A one-dimensional complex A₃B₂ with contact forces

The real line holds three bosons A of mass 5 and charge −1 and two bosons B of mass 9 and charge 2. H = Σpᵢ²/2mᵢ + Σgᵢⱼδ(xᵢ − xⱼ) over ten pairs (ħ = 1), with the charges' products g(AA) = 1, g(AB) = −2 and g(BB) = 4. Is A₃B₂ stable, and where is the bottom E of its spectrum?

Decimal bounds, including those on the margin of stability, are rounded outwards (lower ones down, upper ones up). Percentages come from the printed bounds.

A pair of reduced mass μ has the cusp exp(−κ|x|), with κ = −μg: κ(AA) = −1 × 5/2 = −5/2, κ(AB) = 2 × 45/14 = 45/7 and κ(BB) = −4 × 9/2 = −18. So AB is bound at −½ × 45/7 × 2 = −45/7.

Hall–Post: the internal kinetic energy is the sum of the pairs' relative ones with weights (mᵢ + mⱼ)/33, and each weight divides that pair's energy. Dropping the AA and BB repulsion leaves E ≥ −6 × (45/7)/(14/33) = −4455/49 ≥ −90.9184.

Barta: E is at least the least Hψ/ψ of any positive ψ. The product ψ of the ten cusps cancels every δ, and decays in each gap at the rate a = Σκ of the pairs spanning it. With vᵢ = −∂ᵢ ln ψ/mᵢ, the six orderings up to reflection have
ordering | a | v | Hψ/ψ = −Σ½mv²
AAABB | 55/7, 145/7, 270/7, 9/7 | −11/7, −18/7, −25/7, 29/7, 1/7 | −605/98 − 810/49 − 3125/98 − 7569/98 − 9/98 = −6464/49
AABAB | 55/7, 145/7, −26/7, 9/7 | −11/7, −18/7, 19/7, −1, 1/7 | −605/98 − 810/49 − 3249/98 − 5/2 − 9/98 = −2864/49
AABBA | 55/7, 145/7, −26/7, 55/7 | −11/7, −18/7, 19/7, −9/7, 11/7 | −605/98 − 810/49 − 3249/98 − 729/98 − 605/98 = −3404/49
ABAAB | 55/7, −26/7, −26/7, 9/7 | −11/7, 9/7, 0, −1, 1/7 | −605/98 − 729/98 − 5/2 − 9/98 = −794/49
ABABA | 55/7, −26/7, −26/7, 55/7 | −11/7, 9/7, 0, −9/7, 11/7 | −605/98 − 729/98 − 729/98 − 605/98 = −1334/49
BAAAB | 9/7, −26/7, −26/7, 9/7 | −1/7, 1, 0, −1, 1/7 | −9/98 − 5/2 − 5/2 − 9/98 = −254/49
The least value, in AAABB, proves E ≥ −6464/49 ≥ −131.9184. The rate between AB and A₂B is −26/7, so ψ is not normalizable and is no trial state.

The v need not be a gradient. Squaring ∂ᵢ + mᵢvᵢ proves E ≥ −max Σ½mv² whenever the separation speeds of two neighbours, before and after their exchange, add up to at least −2g: −2 for AA, 4 for AB and −8 for BB. The optimum rounds to this, with v reversed and negated in mirror images.
ordering | v | Σ½mv²
AAABB | −0.14, −1.14, −2.14, 1.91, 0 | 31.16345
AABAB | −1.33, −2.33, 0.25, 0.2, 1.68 | 31.07655
AABBA | −0.86, −1.86, 1.52, −0.9, 1.62 | 31.1008
ABAAB | −2.12, −0.82, 0.6, −0.4, 1.87 | 31.29785
ABABA | −2.35, −0.62, 0, 0.62, 2.35 | 31.0721
BAAAB | −1.7, 1, 0, −1, 1.7 | 31.01
In AABBA, for instance, AA has 2 × (−1) = −2, AB has 3.38 + 0.62 = 4 with ABABA, BB has 2 × (−2.42) = −4.84 and BA has 2.52 + 1.48 = 4 with AABAB. Hence E ≥ −31.29785.

For an upper bound, let the rate in a gap depend freely on the two groups that it separates: a = 8.3 for A–A₂B₂, 11.1 for B–A₃B, 18.9 for A₂–AB₂, 7.6 for AB–A₂B and 32.1 for B₂–A₃.
ordering | probability | v | Σ½mv² | contacts Σga
AAABB | 0.0309 | −1.66, −2.12, −2.64, 7/3, 37/30 | 66.89 | 8.3 + 18.9 − 64.2 + 44.4 = 7.4
AABAB | 0.1307 | −1.66, −2.12, 113/90, −0.7, 37/30 | 33.29 | 8.3 − 37.8 − 15.2 − 22.2 = −66.9
AABBA | 0.1747 | −1.66, −2.12, 113/90, −7/90, 1.66 | 32.14 | 8.3 − 37.8 + 30.4 − 16.6 = −15.7
ABAAB | 0.3249 | −1.66, 7/90, 0, −0.7, 37/30 | 14.99 | −16.6 − 15.2 + 7.6 − 22.2 = −46.4
ABABA | 0.2173 | −1.66, 7/90, 0, −7/90, 1.66 | 13.83 | −16.6 − 15.2 − 15.2 − 16.6 = −63.6
BAAAB | 0.1215 | −37/30, 0.7, 0, −0.7, 37/30 | 16.14 | −22.2 + 7.6 + 7.6 − 22.2 = −29.2
The unrounded entries give E ≤ −21.8280, and sums of 3, 8 and 24 such functions, with identical particles told apart and then symmetrized, give −22.2284, −23.3407 and −23.7979 (8.5 s).

Against E ≤ −23.7979, relative gaps are 282% for Hall–Post, 454% for Barta and 31% for the unrounded v, whose bound is −31.1317 (20 ms). Dropping the AA repulsion lowers that to −41.886. Dropping the BB repulsion lowers that to −38.794. Uncertified, the optimum's multipliers (and the trial state) give probability 0.173 (0.291) to ABAAB, 0.124 (0.193) to ABABA and 0.169 (0.188) to AABAB, the trial state's three likeliest orderings, while ⟨δ⟩ is 2.48 (2.66) for AA, 5.81 (5.05) for AB and under 0.01 (1.26) for BB.

The same bound on the fragments gives thresholds of at least −23.0418 for A + A₂B₂, at least −17.3576 for AB + A₂B, at least −14.1492 for B + A₃B, at least −12.7065 for A₂ + AB₂ and 0 for B₂ + A₃. So A₃B₂ is stable, by at least 0.7561, or about 3.2% of |E|.